Glauber dynamics of the Ising antiferromagnet in a field on the diamond lattice

Every site of the diamond lattice (each site has 4 neighbours) has a spin + or −. A configuration's weight has a factor 3/5 per bond with equal spins and 2 per +. At rate 1 each site is redrawn given the rest. Bound the generator's least nonzero decay rate Δ, for all large periodic systems whose sides are multiples of 6 cells.

All bounds and ranges are rounded outwards (lower limits down, upper ones up). The percentage width comes from the printed bounds.

Dobrushin's bound. A one-site difference between two coupled copies heals at rate 1. It spreads to a neighbour no faster than its influence, the total variation by which it changes that neighbour's law. So Δ ≥ 1 − Σ influence. Throughout, outside neighbours are treated as independent, even if shared or adjacent, which only adds cases. A site's law, as one neighbour (the partner) changes, with one row for each value of its odds:
other neighbours | odds +:− without the partner | P(+) if the partner is +, − | influence (decimals rounded up)
+++ | 54:125 | 162/787, 18/43 | 0.2128
++− | 6:5 | 18/43, 2/3 | 32/129
+−− | 10:3 | 2/3, 50/59 | 32/177
−−− | 250:27 | 50/59, 1250/1331 | 0.0917
Here 1 − (4·32/129) gives Δ ≥ 1/129.

Pairs. Minus the generator is a sum H of projectors hₓ = 1 − (conditional average over site x), which commute unless adjacent, so H² ≥ H + Σ{h,h′} over bonds. Also {h,h′} ≥ −c(h + h′), with c the two sites' maximal correlation given the rest. The largest distinct values:
their odds without each other | joint weights | c²
6:5, 6:5 | [[36,50], [50,25]] | 1600²/(86·75·86·75) = 1024/16641
So the largest c equals the largest influence, and this gains nothing on Dobrushin.

The coefficient of h may depend on the other sites, which h leaves alone. An exact check shows {h,h′} + ah + a′h′ ≥ 0 with these a, listed by the site's odds without its partner, for partner +, −:
54:125 → 0.221, 0.211; 250:27 → 0.083, 0.221; 6:5 → 0.224, 0.279; 10:3 → 0.162, 0.267
Over its bonds, a site's a add up to 4·0.221 = 0.884 amid ++++; 0.211 + 3·0.224 = 0.883 amid +++−; 2·0.279 + 2·0.162 = 0.882 amid ++−−; 0.083 + 3·0.267 = 0.884 amid +−−−; 4·0.221 = 0.884 amid −−−−. The largest possible sum is 0.884, so Δ ≥ 0.116.

Clusters. A semidefinite program shares the products in H² among the bonds and the connected sets of k sites, so that each set's Σb{h,h′} + Σah is ≥ 0 for every boundary. Then Δ ≥ 1 − Σa, summed over the sets that contain a site.
k | shapes | boundary cases | Δ ≥ (each a constant) | Δ ≥ (each a depends on the neighbours) | unknowns in the latter | seconds
2 | 1 | 10 | 0.00774 | 0.119 | 8 | 0.02
3 | 1 | 40 | 0.0481 | 0.143 | 27 | 0.08
4 | 2 | 128 | 0.0718 | 0.152 | 50 | 0.8
5 | 3 | 519 | 0.112 | 0.157 | 105 | 26
Without the positive products of non-neighbours, k = 5 gives 0.142.

Upper bound. Δ ≤ ⟨H²⟩/⟨H⟩ for any test function. Take Σεₓuₓ, with u = 1, −1 on +, − and ε alternating in sign. With dₓ = hₓuₓ, the ratio is 1 + 2Σ_bonds Re(ε*ε′)⟨dd′⟩/Σ_sites |ε|²⟨d²⟩. Each average lies between its extremes over all boundary conditions of a surrounding patch:
patch | ⟨d²⟩ | ⟨dd′⟩ | Δ ≤
8 sites (0.01 s) | 0.534 to 0.863 | 0.1 to 0.195 | 0.537
10 sites (0.01 s) | 0.546 to 0.858 | 0.101 to 0.195 | 0.530
14 sites (0.02 s) | 0.571 to 0.846 | 0.108 to 0.191 | 0.490
20 sites (0.6 s) | 0.602 to 0.831 | 0.117 to 0.184 | 0.437
Per cell, the last is 1 + (−8·0.117)/(2·0.831). So 0.157 ≤ Δ ≤ 0.437, a width of 64% of the upper bound.